A one-dimensional cluster A₂BC with contact forces

The real line holds two bosons A of mass 9, one particle B of mass 1 and one particle C of mass 3. H = Σpᵢ²/2mᵢ + Σgᵢⱼδ(xᵢ − xⱼ) over six pairs (ħ = 1), where g(AA) = −3, g(AB) = −2, g(AC) = −1 and g(BC) = −1. Is A₂BC stable, and where is the bottom E of its spectrum?

Decimal bounds, including those on the margin of stability, are rounded outwards (lower ones down, upper ones up). Percentages come from the printed bounds.

A pair of reduced mass μ has the cusp exp(−κ|x|), with κ = −μg: κ(AA) = 3 × 9/2 = 27/2, κ(AB) = 2 × 9/10 = 9/5, κ(AC) = 1 × 9/4 = 9/4 and κ(BC) = 1 × 3/4 = 3/4. So A₂ is bound at −½ × 27/2 × 3 = −81/4, AB is bound at −½ × 9/5 × 2 = −9/5, AC is bound at −½ × 9/4 × 1 = −9/8 and BC is bound at −½ × 3/4 × 1 = −3/8.

Hall–Post: the internal kinetic energy is the sum of the pairs' relative ones with weights (mᵢ + mⱼ)/22, and each weight divides that pair's energy. That gives E ≥ −(81/4)/(9/11) − 2 × (9/5)/(5/11) − 2 × (9/8)/(6/11) − (3/8)/(2/11) = −15543/400 = −38.8575.

Barta: E is at least the least Hψ/ψ of any positive ψ. The product ψ of the six cusps cancels every δ, and decays in each gap at the rate a = Σκ of the pairs spanning it. With vᵢ = −∂ᵢ ln ψ/mᵢ, the six orderings up to reflection have
ordering | a | v | Hψ/ψ = −Σ½mv² | probability, rounded to sum to 1
AABC | 351/20, 81/10, 21/4 | −39/20, 21/20, 57/20, 7/4 | −13689/800 − 3969/800 − 3249/800 − 147/32 = −12291/400 | 0.1960
AACB | 351/20, 81/10, 87/20 | −39/20, 21/20, 5/4, 87/20 | −13689/800 − 3969/800 − 75/32 − 7569/800 = −13551/400 | 0.2366
ABAC | 351/20, 183/10, 21/4 | −39/20, −3/4, 29/20, 7/4 | −13689/800 − 9/32 − 7569/800 − 147/32 = −12579/400 | 0.0868
ABCA | 351/20, 183/10, 351/20 | −39/20, −3/4, 1/4, 39/20 | −13689/800 − 9/32 − 3/32 − 13689/800 = −13839/400 | 0.0259
ACAB | 351/20, 183/10, 87/20 | −39/20, −1/4, 31/20, 87/20 | −13689/800 − 3/32 − 8649/800 − 7569/800 = −14991/400 | 0.1047
BAAC | 87/20, 183/10, 21/4 | −87/20, −31/20, 29/20, 7/4 | −7569/800 − 8649/800 − 7569/800 − 147/32 = −13731/400 | 0.3500
The least value, in ACAB, proves E ≥ −14991/400 = −37.4775. The probabilities go as 1/Πa, and averaging with their unrounded values gives E ≤ −33.6023.

The v need not be a gradient. Squaring ∂ᵢ + mᵢvᵢ proves E ≥ −max Σ½mv² whenever the separation speeds of two neighbours, before and after their exchange, add up to at least −2g: 6 for AA, 4 for AB, 2 for AC and 2 for BC. The optimum rounds to this, with v reversed and negated in mirror images.
ordering | v | Σ½mv²
AABC | −2.02, 0.98, 2.96, 2.1 | 33.6794
AACB | −1.96, 1.04, 1.34, 4.2 | 33.6678
ABAC | −2.03, −0.57, 1.45, 1.94 | 33.81315
ABCA | −1.95, −0.62, 0.38, 1.89 | 33.5945
ACAB | −1.85, −0.23, 1.47, 4.14 | 33.77445
BAAC | −4.11, −1.57, 1.43, 1.81 | 33.6543
In BAAC, for instance, BA has 2.54 + 1.46 = 4 with ABAC, AA has 2 × 3 = 6 and AC has 0.38 + 1.62 = 2 with BACA. Hence E ≥ −33.81315.

For an upper bound, let the rate in a gap depend freely on the two groups that it separates: a = 17.6 for A–ABC, 4.2 for B–A₂C, 5.6 for C–A₂B, 8.5 for A₂–BC and 18.3 for AB–AC.
ordering | probability | v | Σ½mv² | contacts Σga
AABC | 0.1814 | −88/45, 91/90, 2.9, 28/15 | 31.24 | −52.8 − 17 − 5.6 = −75.4
AACB | 0.2419 | −88/45, 91/90, 43/30, 4.2 | 33.71 | −52.8 − 8.5 − 4.2 = −65.5
ABAC | 0.0843 | −88/45, −0.7, 127/90, 28/15 | 31.64 | −35.2 − 36.6 − 5.6 = −77.4
ABCA | 0.0268 | −88/45, −0.7, 7/30, 88/45 | 34.74 | −35.2 − 18.3 − 17.6 = −71.1
ACAB | 0.1124 | −88/45, −7/30, 47/30, 4.2 | 37.16 | −17.6 − 18.3 − 8.4 = −44.3
BAAC | 0.3532 | −4.2, −47/30, 127/90, 28/15 | 34.05 | −8.4 − 54.9 − 5.6 = −68.9
The unrounded entries give E ≤ −33.6441, and sums of 3, 8 and 24 such functions, with identical particles told apart and then symmetrized, give −33.6514, −33.6550 and −33.6570 (0.96 s).

Against E ≤ −33.6570, relative gaps are 15% for Hall–Post, 11% for Barta and 0.089% for the unrounded v, whose bound is −33.6871 (90 ms). Uncertified, the optimum's multipliers (and the trial state) give probability 0.361 (0.356) to BAAC, 0.248 (0.243) to AACB and 0.165 (0.177) to AABC, the trial state's three likeliest orderings, while ⟨δ⟩ is 13.95 (13.95) for AA, 3.50 (3.48) for AB, 4.47 (4.49) for AC and 2.59 (2.54) for BC.

The same bound on the fragments gives thresholds of at least −26.9777 for C + A₂B, at least −24.6300 for B + A₂C, −165/8 for A₂ + BC, at least −4.2565 for A + ABC and −117/40 for AB + AC. So A₂BC is stable, by at least 6.6793, or about 20% of |E|.